The 4dσ level of Be³⁺ beside an antiproton at R = 2 bohr

An electron in ℝ³ has H = −½Δ − 4/r_A + 1/r_B in atomic units, with A and B fixed 2 apart. In ξ = (r_A+r_B)/2 and η = (r_B−r_A)/2, 4dσ has axial angular momentum m = 0, one node in ξ and 2 nodes in η. We enclose the 4dσ eigenvalue E.

Bounds are rounded outwards (lower ones down, upper ones up). Gaps and percentages come from the printed numbers, unless stated otherwise.

At R = 0 the level is the 4d state of charge 3, at −9/32. At large R, 4dσ becomes A's n = 4 parabolic state with n₁ = 1, n₂ = 2, at −1/2.

With E = −(1/2)p², 2r_Ar_B(H−E) splits into
X = −∂(ξ²−1)∂ + p²(ξ²−1) − 6ξ on ξ > 1 and Y = −∂(1−η²)∂ + p²(1−η²) − 10η on |η| < 1.
Let α be X's second eigenvalue, and β Y's third. Both grow with p, and they cancel at the p of 4dσ. So any p and λ with α ≥ λ ≥ −β prove E ≥ −(1/2)p², and the reverse inequalities prove the reverse.

For a lower bound take p = 0.715 and λ = −8.1, and put ν = 6/2p = 600/143 and x = 1.43(ξ−1). Expand in Laguerre functions, f = e^(−x/2) Σ cₖLₖ(x). X is the diagonal 2.86(k+1/2) − ν(ν−1) − 6, plus D†D with D = x d/dx + x/2 − 457/143. D†D is a sum of squares that link neighbouring k. Dropping the squares that reach k ≥ 4 can only lower X + 8.1. It leaves a diagonal tail ≥ 1.56 and this form, exact in the proof and rounded here:
−9.879c₀² − 7.019c₁² − 4.159c₂² − 1.299c₃² + (3.196c₀ + c₁)² + (2.196c₁ + 2c₂)² + (1.196c₂ + 3c₃)².
Gaussian elimination, here and below on the exact form, gives the pivots 0.334 (c₀), −31.8 (c₁), 1.88 (c₂), 0.849 (c₃). Each negative one counts an eigenvalue under λ, and with one negative pivot, α ≥ −8.1.

On series Σ (2l+1)uₗPₗ(η) of Legendre polynomials, Y − 8.1 has the form Σ [(2l+1)(l²+l−18.1)uₗ² + 10(l+1)(uₗ−uₗ₊₁)² + 0.511225(l+1)(l+2)(uₗ−uₗ₊₂)²/(2l+3)]. Dropping the squares that reach l ≥ 6 leaves a tail ≥ 23.9 and this symmetric 6×6 band matrix:
l | diagonal | to l+1 | to l+2 | pivot
0 | −7.759 | −10 | −0.3408 | −7.76
1 | −17.69 | −20 | −0.6135 | −4.80
2 | −9.283 | −30 | −0.8764 | 70.5
3 | 29.05 | −40 | −1.136 | 18.4
4 | 108.0 | −50 | – | 19.5
5 | 182.0 | – | – | 40.7
With 2 negative pivots, β ≥ 8.1 and E ≥ −(1/2)(0.715)² ≥ −0.2557.

For an upper bound keep every square, but set the coefficients with k ≥ 4 or l ≥ 6 to zero, which can only raise α and β. At p = 0.708, λ = −8.2 and ν = 250/59, X + 8.2 gives
−10.10c₀² − 7.269c₁² − 4.437c₂² − 1.605c₃² + (3.237c₀ + c₁)² + (2.237c₁ + 2c₂)² + (1.237c₂ + 3c₃)² + (0.2373c₃)²,
with pivots 0.379 (c₀), −28.9 (c₁), 1.79 (c₂), −0.266 (c₃), so α < −8.2. Y − 8.2 gives Σ [(2l+1)(l²+l−18.2)uₗ² + 10(l+1)(uₗ−uₗ₊₁)² + 0.501264(l+1)(l+2)(uₗ−uₗ₊₂)²/(2l+3)]:
l | diagonal | to l+1 | to l+2 | pivot
0 | −7.866 | −10 | −0.3342 | −7.87
1 | −18.00 | −20 | −0.6015 | −5.29
2 | −9.807 | −30 | −0.8593 | 62.7
3 | 28.32 | −40 | −1.114 | 16.1
4 | 108.4 | −50 | – | 7.04
5 | 242.5 | – | – | −154
With 3 negative pivots, β < 8.2 and E < −0.2506.

Keeping N Laguerre and L Legendre terms, and tuning p, gives these bounds on E. The spreads are the distances between the two bounds on α, and on β, at the true p.
N | L | α spread | β spread | lower | upper | gap/(−E) | time
0 | 0 | – | – | −1.70 | none | – | 7 ms
3 | 4 | 2 | 2 | −0.289 | −0.209 | 32% | 9 ms
4 | 6 | 0.004 | 0.04 | −0.2530 | −0.2519 | 0.44% | 8 ms
4 | 8 | 0.004 | 3×10⁻⁵ | −0.25210 | −0.25198 | 0.048% | 6 ms
5 | 8 | 0.0001 | 3×10⁻⁵ | −0.2520827 | −0.2520788 | 0.0015% | 7 ms
6 | 10 | 1×10⁻⁵ | 3×10⁻⁹ | −0.25208154 | −0.25208127 | 0.00011% | 7 ms
8 | 10 | 3×10⁻⁷ | 3×10⁻⁹ | −0.2520814835 | −0.2520814771 | 2.5×10⁻⁶% | 10 ms
The first row, with no squares, solves 6p + 3/p − 9/p² = 10. With long cuts but one whole group of squares omitted, the bound is −1.23 without 10(1−η) (388% too low), −0.407 without D†D (61% too low) and −0.2597 without p²(1−η²) (3.0% too low).

Uncertified, the eigenfunctions of X and Y for 4dσ have ⟨ξ⟩ = 3.653, ⟨ξ²⟩ = 20.77, ⟨η⟩ = −0.193 and ⟨η²⟩ = 0.430. So ⟨1/r_A⟩ = (3.653 − 0.193)/(20.77 − 0.430) = 0.170, ⟨1/r_B⟩ = (3.653 + 0.193)/(20.77 − 0.430) = 0.189. Their unrounded values give ⟨−½Δ⟩ = 0.239 and, by the virial theorem, dE/dR = 0.0063.

Changing the number of η nodes from 2, cuts that reach a gap of 0.01% before rounding give:
level | ξ, η nodes | p | N | L | E
2sσ | 1, 0 | 1.8 | 4 | 7 | [−1.6505, −1.6503]
3pσ | 1, 1 | 1.1 | 4 | 7 | [−0.56363, −0.56358]
4dσ | 1, 2 | 0.71 | 5 | 8 | [−0.25209, −0.25207]
5fσ | 1, 3 | 0.59 | 6 | 8 | [−0.17180, −0.17179]
6gσ | 1, 4 | 0.50 | 8 | 8 | [−0.12303, −0.12301]